Casimir bounds for Cu₁₀ as a supertetrahedron

All 10 sites are Cu²⁺ (s = 1/2). H = Σ J Sᵢ·Sⱼ over 24 bonds (model values, cm⁻¹):
J = 100 on 1–5, 1–6, 1–7, 2–5, 2–8, 2–9, 3–6, 3–8, 3–10, 4–7, 4–9, 4–10
J = −10 on 5–6, 5–7, 5–8, 5–9, 6–7, 6–8, 6–10, 7–9, 7–10, 8–9, 8–10, 9–10
Bound E₀, the lowest of its 1024 energies, by splitting H into solvable pieces.

Bounds are rounded outwards (lower ones down, upper ones up). Gaps, the slack and its shares come from the printed numbers.

If H is a sum of pieces, E₀ is at least the sum of their lowest eigenvalues. S(A) sums the spins on the sites A, so S(A)² = Σ s(s+1) + 2Σ Sᵢ·Sⱼ. Two such spins of sizes a and b, coupled to c (written a ⊗ b → c), have S(A)·S(B) = [c(c+1) − a(a+1) − b(b+1)]/2. Images are under the 24 symmetries generated by (2 3)(5 6)(9 10), (3 4)(6 7)(8 9) and (1 2)(6 8)(7 9).

Minimizing each bond, E₀ ≥ −12×100×(1/2)×(1/2 + 1) − 12×10×(1/2)×(1/2) = −930. That would need S₁·S(5,6,7) = −3×0.75 = −2.25, below its minimum −1.25.

A star is a site with some of its neighbours. A linear program shares the couplings among stars:
  100 S₁·S(5,6,7) ≥ −100×(1/2)×(3/2 + 1) = −125; likewise S₂·S(5,8,9), S₃·S(6,8,10) and S₄·S(7,9,10)
  −10 S₅·S₆ ≥ −10×(1/2)×(1/2) = −2.5; likewise S₅·S₇, S₅·S₈, S₅·S₉, S₆·S₇, S₆·S₈, S₆·S₁₀, S₇·S₉, S₇·S₁₀, S₈·S₉, S₈·S₁₀ and S₉·S₁₀
So E₀ ≥ −4×125 − 12×2.5 = −530. Triangles and tetrahedra such as S(1,5,6,7)² gain nothing. Bicliques such as S(5,10)·S(6,7,8,9) gain nothing.

Any state's mean energy bounds E₀ from above. A collinear state with 5…10 down satisfies every bond and gives −12×25 − 12×2.5 = −330. In a coupled state Sᵢ acts as gᵢS(A) (projection theorem), with g = 1 at first. Joining A to B adds the energy K times the product S(A)·S(B), where K = Σ J gᵢgⱼ over the bonds between them:
  Align S(2,4) to 1: g = 1/2.
  Align S(5,6,7) to 3/2: g = 1/3, inner bonds −3×10×0.25 = −7.5.
  Align S(8,10) to 1: g = 1/2, inner bonds −10×0.25 = −2.5.
  S₁ with S(5,6,7), 1/2 ⊗ 3/2 → 1: product (2 − 0.75 − 3.75)/2 = −1.25, K = 3×100×(1/3) = 100, energy −125; g scales by (0.75 − 1.25)/2 = −1/4 and 5/4.
  S(1,5,6,7) with S(8,10), 1 ⊗ 1 → 2: product (6 − 2 − 2)/2 = 1, K = −4×10×(5/12)×(1/2) = −25/3, energy −25/3; g scales by 1/2 and 1/2.
  S(1,5,6,7,8,10) with S₃, 2 ⊗ 1/2 → 3/2: product (3.75 − 6 − 0.75)/2 = −1.5, K = 100×(5/24) + 2×100×(1/4) = 425/6, energy −106.25; g scales by (6 − 1.5)/3.75 = 6/5 and −1/5.
  S(1,3,5,6,7,8,10) with S₉, 3/2 ⊗ 1/2 → 2: product (6 − 3.75 − 0.75)/2 = 0.75, K = −2×10×(1/4) − 2×10×(3/10) = −11, energy −8.25; g scales by (3.75 + 0.75)/6 = 3/4 and 1/4.
  S(1,3,5…10) with S(2,4), 2 ⊗ 1 → 1: product (2 − 6 − 2)/2 = −3, K = 2×100×(3/16)×(1/2) + 2×100×(9/40)×(1/2) + 2×100×(1/4)×(1/2) = 66.25, energy −198.75.
So E₀ ≤ −7.5 − 2.5 − 125 − 25/3 − 106.25 − 8.25 − 198.75 = −5479/12, with S = 1.

method | certified E₀ | relative gap to −498.28
24 bonds | ≥ −930.00 | 87%
+ 358 stars | ≥ −530.00 | 6.4%
+ 24 triangles and tetrahedra | ≥ −530.00 | 6.4%
+ 66 bicliques | ≥ −530.00 | 6.4%
+ mixtures of S(A)², S(B)², S(A)·S(B) (0.1 s) | ≥ −530.00 | 6.4%
SDP, ⟨O†O⟩ ≥ 0 for O linear in the spins (5 moments, <0.1 s) | ≥ −990.01 | 98.7%
SDP, O quadratic (42 moments, 0.1 s) | ≥ −502.11 | 0.77%
collinear | ≤ −330.00 | 34%
coupled | ≤ −456.58 | 8.4%
diagonalization (blocks ≤ 90, <0.1 s) | −498.29 to −498.28 | 0

Uncertified ⟨Sᵢ·Sⱼ⟩, averaged over images, in the ground state (coupled state in brackets): −0.394 (−0.358) on 1–5, 0.216 (0.222) on 5–6. The last split's slack, −498.28 + 530 = 31.72, divides among its pieces by how far their means in that state (from unrounded correlations) exceed their minima:
piece | mean | minimum | share with images
100 S₁·S(5,6,7) | −118.1 | −125 | 87%
−10 S₅·S₆ | −2.16 | −2.5 | 13%

Diagonalization finds S = 1 for the ground state. It puts other total spins, led by 0, above −393.74, so at least 104.54 cm⁻¹ higher.